Ground state of 14 particles with the Yukawa repulsion exp(−2r)/r on a prolate spheroid

14 identical classical particles lie on the spheroid ρ² + (z/2)² = 1 (ρ is the distance from the z axis). Each of the 91 pairs adds v = exp(−2r)/r, with r the straight-line distance. Enclose the lowest energy E₀ over all configurations.

Bounds are rounded outwards (lower ones down, upper ones up). Gaps come from the printed bounds.

The tangent in r² at r = 2.94 gives v ≥ 0.0042206 − 0.00037833r² (rounded outwards). All points lie in a ball of squared radius 4, so Σ_pairs r² ≤ 784, and E₀ ≥ 0.08. A regular 14-gon at ρ = 1 has the distances 0.445, 0.868, 1.247, 1.564, 1.802, 1.95, 2. Unrounded, they give v = 0.923, 0.203, 0.0662, 0.0280, 0.0151, 0.0104, 0.00916, so E₀ ≤ 17.6.

The best of 600 numerical descents (point group D4h), with its particles grouped by place on the meridian, and with distances and energies from the unrounded positions:
particles | ρ | z | azimuths φ (°) | nearest r | Σv within
1 | 0 | 2 | – | 1.246 | 0
4 | 0.841 | 1.081 | 0 90 180 270 | 1.19 | 0.35244
4 | 1 | 0 | 45 135 225 315 | 1.299 | 0.18549
4 | 0.841 | −1.081 | 0 90 180 270 | 1.19 | 0.35244
1 | 0 | −2 | – | 1.246 | 0
Pairs between rows add 0.26587 (1 with 2), 0.02043 (1 with 3), 0.00211 (1 with 4), 0.00008 (1 with 5), 0.52873 (2 with 3), 0.05383 (2 with 4), 0.00211 (2 with 5), 0.52873 (3 with 4), 0.02043 (3 with 5), 0.26587 (4 with 5). The total, verified and rounded up, gives E₀ ≤ 2.5786.

Let K(x, x′) = Σ_m K_m(s, s′) cos m(φ − φ′), s being the place on the meridian. If each K_m is a positive semidefinite form in a few functions of s, then Σ_ij K, with i = j included, is a sum of squares. Subtracting it and sharing the one-body terms among the pairs gives E₀ ≥ 91 min [v − 2K(x, x′) + W(x) + W(x′)] with W = −K(x, x)/13. With functions adapted to the trial configuration above, a semidefinite program picks K at sampled positions, and the minimum is then bounded rigorously on small cells that cover all positions. Its dual, the relaxed optimum, is a pair distribution that no configuration need have. The table gives its (uncertified) particle count and mean z in zones cut midway between the rows above. Gaps are relative to 14a|v′(a)| = 3.68, with a = 1.19 the median nearest distance.
functions for m = 0, 1, … | relaxed optimum | lower bound | gap | seconds
5 2 | 2 at 1.74, 2.25 at 0.91, 5.85 at −0.03, 1.94 at −0.99, 1.96 at −1.75 | 1.55 | 28% | 5.5
6 4 2 | 1.43 at 1.94, 4.93 at 0.76, 1.48 at −0.06, 4.75 at −0.78, 1.41 at −1.94 | 2.191 | 11% | 5.9
8 6 4 3 1 | 1.04 at 1.98, 3.65 at 1.1, 4.62 at ≈0, 3.66 at −1.1, 1.03 at −1.99 | 2.5457 | 0.89% | 9.4
11 9 7 6 4 3 | 0.99 at 2, 3.77 at 1.11, 4.49 at ≈0, 3.76 at −1.11, 0.99 at −2 | 2.5646 | 0.38% | 11
13 12 11 10 8 7 5 4 1 | 1.01 at 1.99, 3.8 at 1.1, 4.39 at ≈0, 3.8 at −1.1, 1 at −1.99 | 2.5709 | 0.21% | 27

A harmonic costs nothing on a thin ring where its own sum vanishes. On the trial's first row of 4, the unrounded angles give Σ_ij cos m(φ − φ′) = 0, 0, 0, 16, 0, 0, 0, 16 for m = 1 to 8. Of the best kernel's gap of 0.0077 (with shares from unrounded values), 30% is the trial's Σ_ij K, led by m = 0 (27%) and m = 4 (3%). Passing from sampled positions to whole cells loses 51%, and the rest is pairs above the minimum.

The number n of particles with |z| < 2 cos(13π/32) ≈ 0.581 is 4 in the trial and 4.42 in the best kernel's relaxed optimum. Adding up the table's zones by their means would give 4.39, but the cut runs through a zone. Once n is fixed, pairs with two, one or no particles there can have separate minima. For n = 4 a new kernel gives 6 × 0.0276435 + 40 × 0.0279968 + 45 × 0.028549 ≥ 2.5704. One more kernel is made for n = 0 to 3 together and one for n = 5 to 14 together (60 s in all), and each n takes the best bound from any kernel, the earlier ones included:
n | E, at least
0 to 1 | 2.6166
2 | 2.6018
3 | 2.5842
4 | 2.5709
5 | 2.5720
6 | 2.5801
7 to 14 | 2.5877
Bounds above 2.5786 rule out all but n = 4 and 5 for a ground state. In all, 2.5709 ≤ E₀ ≤ 2.5786, a gap of 0.21% against the tangent's 68%.